Ground-state phase diagram of the Ising model on the maple-leaf lattice

The infinite maple-leaf lattice consists of the integer points (x, y) with x + 3y not divisible by 7, with metric R² = x² + xy + y². Each site has a spin σ = ±1, and H = Σ J σᵢσⱼ + Σ Y σᵢσⱼσₖσₗ, counting each pair once, with couplings labelled by symmetry class. Y acts on every image of the rhombus (1,0), (0,1), (1,1), (0,2) (1/2 per site).

class | R² | example | pairs per site
1 | 1 | (1,0) to (2,0) | 1
1′ | 1 | (1,0) to (0,1) | 1
1″ | 1 | (0,1) to (1,1) | 1/2

Bound the ground-state energy per site, E₀, for all real J₁, J₁′, J₁″ and Y.

With spatial averages C = ⟨σᵢσⱼ⟩ and U = ⟨σᵢσⱼσₖσₗ⟩, the energy per site is E = J₁C₁ + J₁′C₁′ + (1/2)J₁″C₁″ + (1/2)YU. An inequality that holds in every state of a small cluster can be averaged over all the cluster's symmetry images. That makes it a linear constraint on these moments in any configuration, periodic or not. Below, a, b, c, … are the values on a cluster's sites, in order, and brackets give the classes of their pairs.

On the equilateral triangle a (1,0), b (0,1), c (1,1) [ac in class 1; ab in 1′; bc in 1″], ⟨(b+c−a)²⟩ = 3 − 2C₁ − 2C₁′ + 2C₁″ ≥ 1, as the sum is odd, so L₁ = 1 − C₁ − C₁′ + C₁″ ≥ 0.
On the sites of L₁, (a+b−c)² ≥ 1 gives L₂ = 1 − C₁ + C₁′ − C₁″ ≥ 0.
On the sites of L₁, (a−b+c)² ≥ 1 gives L₃ = 1 + C₁ − C₁′ − C₁″ ≥ 0.
On the sites of L₁, (a+b+c)² ≥ 1 gives L₄ = 1 + C₁ + C₁′ + C₁″ ≥ 0.
On the equilateral triangle a (1,0), b (2,0), c (1,1) [all pairs in class 1], (a+b+c)² ≥ 1 gives L₅ = 1 + 3C₁ ≥ 0.
On the rhombus a (1,0), b (0,1), c (1,1), d (0,2), add these lines, whose means follow the arrows:
  −(ac + bd) → −2C₁
  abcd → U
Over 2⁴ states the least sum is −1, so L₆ = 1 − 2C₁ + U ≥ 0.
On the sites of L₆, add:
  −(ab + cd) → −2C₁′
  abcd → U
Over 2⁴ states the least sum is −1, so L₇ = 1 − 2C₁′ + U ≥ 0.
On the sites of L₆, add:
  ab + cd → 2C₁′
  abcd → U
Over 2⁴ states the least sum is −1, so L₈ = 1 + 2C₁′ + U ≥ 0.
On the sites of L₆, add:
  ac + bd → 2C₁
  abcd → U
Over 2⁴ states the least sum is −1, so L₉ = 1 + 2C₁ + U ≥ 0.

These, with the obvious 1 − U ≥ 0, enclose a polytope with 12 vertices. As E is linear, its least value at a vertex bounds E₀ from below.

vertex | k with Lₖ = 0 | C₁ | C₁′ | C₁″ | U | E
I | 1, 2, 3, 6, 7 | 1 | 1 | 1 | 1 | (2J₁ + 2J₁′ + J₁″ + Y)/2
II | 1, 2, 4, 6, 8 | 1 | −1 | −1 | 1 | (2J₁ − 2J₁′ − J₁″ + Y)/2
III | 1, 4, 5 | −1/3 | 1/3 | −1 | 1 | (2J₁′ + 3Y − 2J₁ − 3J₁″)/6
IV | 2, 3, 5 | −1/3 | −1/3 | 1 | 1 | (3J₁″ + 3Y − 2J₁ − 2J₁′)/6
V | 1, 3, 5, 7 | −1/3 | 1 | −1/3 | 1 | (6J₁′ + 3Y − 2J₁ − J₁″)/6
VI | 3, 5, 7, 9 | −1/3 | 1/3 | 1/3 | −1/3 | (2J₁′ + J₁″ − 2J₁ − Y)/6
VII | 1, 4, 5, 7, 9 | −1/3 | 1/3 | −1 | −1/3 | (2J₁′ − 2J₁ − 3J₁″ − Y)/6
VIII | 2, 3, 5, 8, 9 | −1/3 | −1/3 | 1 | −1/3 | (3J₁″ − 2J₁ − 2J₁′ − Y)/6
IX | 4, 5, 8, 9 | −1/3 | −1/3 | −1/3 | −1/3 | (−2J₁ − 2J₁′ − J₁″ − Y)/6
X | 2, 4, 5, 8 | −1/3 | −1 | 1/3 | 1 | (J₁″ + 3Y − 2J₁ − 6J₁′)/6
XI | 2, 3, 6, 7, 8, 9 | 0 | 0 | 1 | −1 | (J₁″ − Y)/2
XII | 1, 4, 6, 7, 8, 9 | 0 | 0 | −1 | −1 | (−J₁″ − Y)/2

Periodic structures realize these:
I: σ = +1 everywhere.
II: σ = −1 only where 2x − y ≡ 1, 2, 4 mod 7 (6-site cell).
III: σ = −1 only where 2x − y ≡ 2, 4, 6 mod 7 (6-site cell).
IV: σ = −1 only where 2x − y ≡ 3, 4 mod 7 (6-site cell).
V: σ = −1 only where 2x − y ≡ 1, 2, 3, 11, 12, 13 mod 14 (12-site cell).
VI: σ = −1 only where 2x − y ≡ 1, 3, 9, 11, 12, 13 mod 14 (12-site cell).
VII: σ = −1 only where 2x − y ≡ 1, 4, 5, 6, 9, 10 mod 14 (12-site cell).
VIII: σ = −1 only where 2x − y ≡ 1, 3, 4, 9, 12, 13 mod 14 (12-site cell).
IX: σ = −1 only where 2x − y ≡ 1, 2, 6, 10, 11, 12 mod 14 (12-site cell).
X: σ = −1 only where 2x − y ≡ 1, 2, 5, 6, 10, 11 mod 14 (12-site cell).
XI: σ = −1 only at (−3,0), (−1,0), (2,0), (5,0), (−1,1), (0,1), (1,1), (2,1), (5,1), (0,2), (4,2), (0,5), with periods (6,−2), (2,4) (24-site cell).
XII: σ = −1 only at (1,−1), (−3,0), (−1,0), (1,0), (2,0), (4,0), (−1,1), (0,1), (0,2), (2,2), (1,3), (0,4), with periods (6,−2), (2,4) (24-site cell).

As all 12 are realized, the bound is always exact. A realized vertex is a ground state wherever no adjacent vertex (in brackets) is lower, for example:
X: 2J₁ ≥ J₁″ (II), 2J₁′ ≥ J₁″ (III), 2J₁′ + J₁″ ≥ 0 (IV), 2J₁′ + J₁″ ≥ 2Y (VIII), 2J₁′ ≥ J₁″ + 2Y (IX).
XI: J₁ + J₁′ + Y ≥ 0 (I), J₁ + Y ≥ J₁′ + J₁″ (II), J₁′ + Y ≥ J₁ + J₁″ (VI), Y ≥ J₁ + J₁′ (VIII), J₁″ ≤ 0 (XII).
XII: J₁ + J₁′ + J₁″ + Y ≥ 0 (I), J₁ + Y ≥ J₁′ (II), J₁′ + Y ≥ J₁ (VII), J₁″ + Y ≥ J₁ + J₁′ (IX), J₁″ ≥ 0 (XI).

The last table starts from the box in which each moment has its own range, and admits the Lₖ by cluster size. It counts the region's vertices and those that a structure realizes. The searches whose results were kept took 0.3 s.

inequalities | vertices | realized | relative volume
none | 16 | 2 | 7.48
up to 3 sites | 12 | 6 | 1.85
up to 4 sites | 12 | 12 | 1.00